Relaxation rate of a birth–death process with stimulated and spontaneous emission

A count n = 0, 1, 2, … rises by one at rate b(n) = 3(n + 1) (stimulated and spontaneous emission) and falls by one at rate d(n) = 0.05n(n − 1)(n − 2) + 16n²/(n² + 1) (three-body loss + sigmoidal predation). Bound the generator's gap Δ, with no cut-off on n.

Bounds are rounded outwards (lower ones down, upper ones up), and the constant B in Hardy's inequality is rounded up. Percentages come from the printed bounds.

For any observable f, the differences f(n+1) − f(n) decay under a tridiagonal matrix whose row n is −d(n), a(n) = b(n) + d(n+1), −b(n+1). Constants drop out, so its lowest level is Δ. A positive trial vector with successive ratios v(n) gives Chen's Barta-type bound Δ ≥ inf κ(n), κ = a(n) − d(n)/v(n−1) − b(n+1)v(n).
With v = 1, κ = (3n⁶ + 3n⁵ − 57n⁴ − 123n³ − 180n² + 514n + 200)/[20(n² + 1)(n² + 2n + 2)], and runs 5, 1.8, −1.1, −49/34, −0.874, 88/481, …. Its least value is at n = 3, and gives no bound.

From π(n+1)/π(n) = b(n)/d(n+1), the equilibrium π runs 0.506, 0.190, 0.089, 0.054, 0.040, 0.033, 0.027, 0.022, 0.016, 0.011, 0.0062, 0.0031, …, with median 0. Hardy's inequality gives Δ ≥ 1/(4B), where B is the largest product of a tail's probability and the resistance Σ1/(πb) between it and the median. From the unrounded π, the largest is 0.1204 × 5.974 for n ≥ 5. So Δ ≥ 1/(4 × 0.72) ≥ 0.347.

To force κ ≥ x, take p(n) = b(n+1)v(n) from the pivots p(n) = a(n) − x − b(n)d(n)/p(n−1). Long values of b, d and a are shown to five digits, but used unrounded:
n | b | d | a | p at x = 1.18, rounded down | at 1.19, up
0 | 3 | 0 | 11 | 9.82 | 9.81
1 | 6 | 8 | 18.8 | 12.732 | 12.718
2 | 9 | 12.8 | 23.7 | 13.471 | 13.452
3 | 12 | 14.7 | 2402/85 | 13.984 | 13.956
4 | 15 | 1382/85 | 434/13 | 14.764 | 14.72
5 | 18 | 239/13 | 1464/37 | 15.973 | 15.897
6 | 21 | 798/37 | 47.18 | 17.644 | 17.5
7 | 24 | 26.18 | 3676/65 | 19.762 | 19.46
8 | 27 | 2116/65 | 68.005 | 22.347 | 21.648
9 | 30 | 8406/205 | 8266/101 | 25.614 | 23.827
10 | 33 | 5236/101 | 98.369 | 30.398 | 25.38
11 | 36 | 7975/122 | 117.89 | 39.294 | 23.978
12 | 39 | 81.890 | 2392/17 | – | 6.3231
13 | 42 | 1729/17 | 167.12 | – | −509.63
As p(11) ≥ b(12), continue with v = 1. Then κ(12 + j) − 1.18 ≥ (15j⁶ + 1095j⁵ + 32897j⁴ + 519805j³ + 4544718j² + 20769150j + 38543300)/[100(j² + 24j + 145)(j² + 26j + 170)] ≥ 0, so Δ ≥ 1.18. The pivot −509.63 shows that a finite block has a level at or below 1.19, so Δ ≤ 1.19.

The same two tests, with x optimized:
pivots kept | tail v | Δ ≥ | Δ ≤ | width over the best upper bound | seconds
2 | 1 | none | 6.95 | – | 0.2
5 | 1 | 0.182 | 2.65 | 208% | 0.2
7 | 1 | 0.532 | 1.70 | 98% | 0.2
10 | 1 | 1.125 | 1.253 | 11% | 0.2
12 | 1 | 1.1806 | 1.197 | 1.4% | 0.2
15 | 1 | 1.18656 | 1.18691 | 0.029% | 0.2
17 | 1 | 1.18665 | 1.18667 | 0.0017% | 0.2

So 1.18665 ≤ Δ ≤ 1.18667, a width of 0.0017% of the upper bound. Hardy reaches 29% of that bound. The test function n has ⟨b⟩/Var n ≈ 7.566/5.474, about 1.16 times that bound (uncertified).